Exact dimer ground states of a spin-(½, ½, 3/2, 3/2) chain with two dimers per cell

Each cell n ∈ ℤ has spins aₙ, bₙ, cₙ and dₙ of lengths ½, ½, 3/2 and 3/2 (ħ = 1), in that order. With Tₙ = aₙ + bₙ and Uₙ = cₙ + dₙ,

H = D + λV, D = Σₙ [0.5 Tₙ² + 0.5 Uₙ²], V = Σₙ [cₙ·Tₙ₊₁ + dₙ·Tₙ + aₙ₊₁·Tₙ].

Singlets on these dimers have energy 0. Bracket the range −λ₋ ≤ λ ≤ λ₊ in which no state is lower.

Bounds are rounded outwards (lower ones down, upper ones up), but values after ≈ are rounded to the nearest. Percentages come from the printed bounds.

If C is a spin, or a sum of spins, outside a dimer of total spin T, and has length at most ℓ, then −r T²/2 ≤ C·T ≤ ℓ T²/2, with r = 1 for ℓ = ½ and ℓ + 1 otherwise, the triplet being the worst case. H ≥ 0 as long as each dimer's term in D pays for its terms in λV.

For λ > 0, the terms of V, grouped by dimer, obey (cₙ₋₁ + dₙ + aₙ₊₁)·Tₙ ≥ −(9/2) Tₙ²/2, so λ₊ ≥ 2/9. H is also the sum of the translates of

0.375 T₁² + 0.125 T₂² + 0.5 U₁² + λ[c₁·T₂ + d₁·T₁ + a₂·T₁],

which on a₁…b₂ first turns negative at |λ| = 0.3092 for total spin 0, 0.3240 for 1, 0.7416 for 2 and 2.1528 for 3 (and no sooner for any other), so λ₊ ≥ 0.309.

Any state with ⟨λV⟩ < 0 wins once |λ| > ⟨D⟩/|⟨V⟩|. Trial states that gained little or nothing are left out. As a product state that repeats every two cells, couple b₁ + c₁ (spin 2) with d₁ to total spin ½, pointing up, so that ⟨b₁·d₁⟩ = −9/8, ⟨c₁·d₁⟩ = −27/8, ⟨bᶻ₁⟩ = 1/4, ⟨cᶻ₁⟩ = 3/4 and ⟨dᶻ₁⟩ = −1/2; likewise b₂ + c₂ with d₂, pointing down; point a₁ up and a₂ down. Per cell this has ⟨D⟩ = 5/4 and ⟨V⟩ = −37/16, so λ₊ ≤ 20/37 ≈ 0.5405. The best state of a finite run, with singlets elsewhere, gives λ₊ ≤ 0.5047 on c₁…d₂ (total spin 1) and 0.4537 on c₁…b₃ (0). Matrix-product states of bond dimension χ give λ₊ ≤ 1.4804/3.7840 ≤ 0.3913 (χ = 4), 1.2557/3.4610 ≤ 0.3629 (χ = 8), 1.2116/3.3692 ≤ 0.3597 (χ = 16) and 1.2184/3.3949 ≤ 0.3589 (χ = 32). Sharing each term among its copies in a cluster, equally or optimally, gives these lower bounds on λ₊:

best cluster tried of each length | equal shares | optimized | short of 0.3589 by | time
a₁…b₂ | 0.308 | 0.309 | 14% | 0.03 s
c₁…a₃ | 0.3299 | 0.3299 | 8.1% | 0.1 s
c₁…b₃ | 0.290 | 0.330 | 8.1% | 1 s
a₁…a₃ | 0.276 | 0.344 | 4.2% | 4 s

So 0.344 ≤ λ₊ ≤ 0.3589. The lower bound comes from the row a₁…a₃, and the upper from the state with χ = 32, by separate certificates that are not printed.

For λ < 0, the terms of −V, grouped by dimer, obey −(cₙ₋₁ + dₙ + aₙ₊₁)·Tₙ ≥ −(7/2) Tₙ²/2, so λ₋ ≥ 2/7.

As a product state that repeats every two cells, couple a₁ with b₁ to a singlet, so that ⟨a₁·b₁⟩ = −3/4; couple c₁ + a₂ (spin 2) with d₁ to total spin ½, pointing up, so that ⟨c₁·d₁⟩ = −27/8, ⟨d₁·a₂⟩ = −9/8, ⟨cᶻ₁⟩ = 3/4, ⟨aᶻ₂⟩ = 1/4 and ⟨dᶻ₁⟩ = −1/2; couple b₂ + d₂ (spin 2) with c₂ to total spin ½, pointing up, so that ⟨b₂·c₂⟩ = −9/8, ⟨c₂·d₂⟩ = −27/8, ⟨bᶻ₂⟩ = 1/4, ⟨dᶻ₂⟩ = 3/4 and ⟨cᶻ₂⟩ = −1/2. Per cell this has ⟨D⟩ = 25/32 and ⟨V⟩ = 15/16, so λ₋ ≤ 5/6 ≈ 0.8333. Finite runs give λ₋ ≤ 0.6015 on c₁…d₂ (total spin 1) and 0.5544 on c₁…b₃ (1). Matrix-product states give λ₋ ≤ 0.6318/1.1832 ≤ 0.534 (χ = 8) and 0.6200/1.1769 ≤ 0.5269 (χ = 16). Clusters give these lower bounds on λ₋:

best cluster tried of each length | equal shares | optimized | short of 0.5269 by | time
a₁…b₂ | 0.454 | 0.494 | 6.2% | 0.04 s
a₁…c₂ | 0.454 | 0.494 | 6.2% | 0.07 s
a₁…d₂ | 0.393 | 0.496 | 5.9% | 0.9 s
a₁…a₃ | 0.350 | 0.497 | 5.7% | 5 s

So 0.497 ≤ λ₋ ≤ 0.5269. The lower bound comes from the row a₁…a₃, and the upper from the state with χ = 16, by separate certificates that are not printed.